Moment hierarchy for the spin-1/2 XXZ model on the Shastry–Sutherland lattice, J = (1, 1), Δ = 3

Spins 1/2 with Pauli matrices X, Y, Z sit on the infinite Shastry–Sutherland lattice (a square lattice with orthogonal diagonal dimers, equivalent to the tiling 3².4.3.4). Its 2D cell has four sites (A1 to A4), and A2(−1,0) is A2 shifted by (−1,0) cells. Each cell's ten bonds form two symmetry classes:
class 1, J₁ = 1: A1–A2, A1–A2(−1,0), A1–A3, A1–A3(0,1), A2–A4, A2–A4(0,1), A3–A4, A3–A4(−1,0) (making a connected net)
class 2, J₂ = 1: A1–A4(−1,1), A2–A3 (making dimers)
H = Σ J (XᵢXⱼ + YᵢYⱼ + Δ ZᵢZⱼ) counts each bond once, with Δ = 3. Bound the ground-state energy per site, e.

Bounds and proved ranges are rounded outwards (lower ends down, upper ends up). Gaps and percentages come from the printed numbers.

Let t₁, t₂ be the means of ⟨XX + YY⟩ over each class and z₁, z₂ those of ⟨ZZ⟩ over each class. Then e = 2t₁ + 0.5 t₂ + 6z₁ + 1.5 z₂. Averaged over spin rotations about z, a bond has ⟨XX⟩ = ⟨YY⟩ = t/2. Squares give a first bound. Products are symmetrized, so that anticommuting strings cancel, and a string outside H is bounded by ±1.
Call A1 site 0 and A2, A3, A2(−1,0), A3(0,1), A4(−1,1) sites 1 to 5, with T₁ = X₀X₁+X₀X₂+X₀X₃+X₀X₄+Y₀Y₁+Y₀Y₂+Y₀Y₃+Y₀Y₄, T₂ = X₀X₅+Y₀Y₅, T₃ = Z₀Z₁+Z₀Z₂+Z₀Z₃+Z₀Z₄ and T₄ = Z₀Z₅. For V = 5.03 + 0.42 T₁ + 0.38 T₂ + T₃ + 0.88 T₄,
  0 ≤ V² = 25.3009 + 4.2252 T₁ + 3.8228 T₂ + 10.06 T₃ + 8.8528 T₄ + 0.1764 T₁² + 0.3192 T₁T₂ + 0.84 T₁T₃ + 0.7392 T₁T₄ + 0.1444 T₂² + 0.76 T₂T₃ + 0.6688 T₂T₄ + T₃² + 1.76 T₃T₄ + 0.7744 T₄².
On average T₁ = 4t₁, T₂ = t₂, T₃ = 4z₁, T₄ = z₂, T₁² ≤ 28 + 2t₂ − 8z₁, T₁T₂ ≤ 4 + 2t₁, T₁T₃ = −4t₁, T₁T₄ = 0, T₂² = 2 − 2z₂, T₂T₃ = 0, T₂T₄ = −t₂, T₃² ≤ 14 + 2z₂, T₃T₄ ≤ 2 + 2z₁ and T₄² = 1, so 14.1792 t₁ + 3.5068 t₂ + 42.3488 z₁ + 10.564 z₂ ≥ −50.1001.
Multiplying by 0.1411 gives e ≥ −7.06913 + R, with the remainder R = −0.00069 t₁ + 0.0052 t₂ + 0.02459 z₁ + 0.00942 z₂ (rounded away from zero). Since t₁ ≤ 2, t₂ ≥ −2, z₁ ≥ −1 and z₂ ≥ −1, R ≥ −0.04579. So e ≥ −7.1150.

Any state bounds e from above. These repeat a unit along the given cell vectors, perhaps with commuting or disjoint gates on top, so that interval arithmetic can evaluate them on the infinite lattice.
optimized unit | repeated by | e ≤
four unentangled spins | (1,0) (0,1) | −4.5 + 10⁻⁶
four spins with 10 commuting gates exp(−iθSᶻSᶻ), one a bond, in local axes | (1,0) (0,1) | −4.7931
one 16-site cluster | (2,0) (0,2) | −4.7342
one 16-site cluster joined by three 4-site gates | (2,0) (0,2) | −4.8070

The matrix ⟨P†Q⟩ over any list of operators is positive semidefinite in every state. A ground state averaged over symmetries keeps its energy, so entries can be equated under translations and 8 point operations, and many vanish or coincide by spin symmetries and time reversal. Optimizing over the remaining entries, or moments, is a semidefinite program, whose dual certificate is verified in interval arithmetic. The list is centred on A1, with 1 included, and reach is the sum of an operator's sites' distances from the centre, in bonds. For example, with A1, A2, A4(−1,1), A3 as sites 0 to 3, the matrix's real part includes
P \ Q | X₀ | X₁ | X₂ | iZ₀Y₂ | iZ₀Y₃
X₀ | 1 | (1/2)t₁ | (1/2)t₂ | (1/2)t₂ | (1/2)t₁
X₁ | (1/2)t₁ | 1 | ⟨X₁X₂⟩ | 0 | 0
X₂ | (1/2)t₂ | ⟨X₁X₂⟩ | 1 | −z₂ | 0
iZ₀Y₂ | (1/2)t₂ | 0 | −z₂ | 1 | ⟨X₁X₂⟩
iZ₀Y₃ | (1/2)t₁ | 0 | 0 | ⟨X₁X₂⟩ | 1

rung | operators added (how many) | moments | e ≥ | relative gap to −4.8070 | uncertified t₁, t₂, z₁, z₂ | seconds
1 | X, Y, Z to reach 1 (18); H's own bond strings to reach 1 (15) | 12 | −5.0330 | 4.7% | −0.56, 0.04, −0.75, 0.38 | <0.1
2 | X, Y, Z to reach 2 (51); H's own bond strings to reach 4 (93) | 333 | −5.0164 | 4.4% | −0.53, 0.06, −0.83, 0.66 | 0.2
3 | other Pauli strings on bonds to reach 2 (48) | 363 | −4.9300 | 2.6% | −0.43, 0.03, −0.86, 0.73 | 0.2
4 | products of spins two steps apart to reach 2 (162) | 1102 | −4.8654 | 1.2% | −0.39, 0.04, −0.90, 0.85 | 1
5 | three-spin products to reach 2 (270) | 1102 | −4.8339 | 0.56% | −0.36, 0.05, −0.91, 0.87 | 1
6 | X, Y, Z to reach 3 (99); H's own bond strings to reach 6 (198); other Pauli strings on bonds to reach 6 (396); products of spins two steps apart to reach 3 (324); three-spin products to reach 3 (675) | 6631 | −4.8164 | 0.20% | −0.32, 0.05, −0.92, 0.89 | 94
Three-spin products live on connected triples.

Starting from rung 5's −4.8339, each group of operators is either dropped or extended by one shell, and the extensions' gains were used to choose rung 6:
operators | e ≥ if dropped | next reach (how many) | moments | e ≥ if extended
X, Y, Z | −4.8339 | 3 (99) | 1707 | −4.8326
H's own bond strings | −4.8437 | 5 (162) | 1785 | −4.8268
other Pauli strings on bonds | −4.8339 | 3 (132) | 1477 | −4.8302
products of spins two steps apart | −4.8456 | 3 (324) | 2040 | −4.8288
three-spin products | −4.8654 | 3 (675) | 1815 | −4.8210
Dropping three-spin products costs most, 0.0315 or 117% of that rung's gap. Of the extensions that were run, that of three-spin products gains most, 0.0129 or 48% of that rung's gap. Adding other Pauli strings on bonds gained 0.0864 at first, but none of that is lost by dropping them now.

Rung 6 raises the −7.1150 worked out above to −4.8164, with a separate certificate that isn't printed. So −4.8164 ≤ e ≤ −4.8070, which is 0.3070 to 0.3164 below the unentangled state's −4.5. Diagonalizing 16 sites with periods (2,0) (0,2) gives an uncertified −4.8131. Minimizing and maximizing a mean under rung 5 and e ≤ −4.8070 bounds it too.
symmetry-averaged mean | rung 6, uncertified | best trial state | proved range
t₁ | −0.324 | −0.306 | −0.465 to −0.249
t₂ | 0.045 | 0.045 | −0.006 to 0.118
z₁ | −0.922 | −0.929 | not run
z₂ | 0.892 | 0.906 | 0.769 to 0.939
XX on A1–A4(−1,0) (2 steps) | 0.025 | not run | 0.005 to 0.064
XX on A1–A4 (2 steps) | 0.028 | not run | 0.002 to 0.080
XX on A1–A2(0,−1) (3 steps) | −0.010 | not run | −0.101 to 0.067
XX on A1–A1(1,1) (3 steps) | −0.001 | not run | not run
XX on A1–A4(1,1) (4 steps) | 0.007 | not run | not run

At other values of Δ, rung 5 and a state with commuting gates, its repeating unit and angles chosen afresh for each row, give these bounds, beside the rung's uncertified means:
Δ | e ≥ | e ≤ | relative gap | t₁ | t₂ | z₁ | z₂ | XX on A1–A4(−1,0)
0 | −1.8281 | −1.7142 | 6.6% | −1.09 | 0.70 | −0.26 | 0.09 | 0.43
1 | −2.4876 | −2.1347 | 17% | −0.88 | 0.20 | −0.44 | 0.10 | 0.21
2 | −3.5165 | −3.4052 | 3.3% | −0.56 | 0.09 | −0.78 | 0.67 | 0.08
4 | −6.2474 | −6.2284 | 0.31% | −0.26 | 0.03 | −0.95 | 0.93 | 0.02
5 | −7.6971 | −7.6867 | 0.14% | −0.20 | 0.02 | −0.97 | 0.96 | 0.01
7 | −10.6406 | −10.6364 | 0.039% | −0.14 | 0.01 | −0.98 | 0.98 | 0.01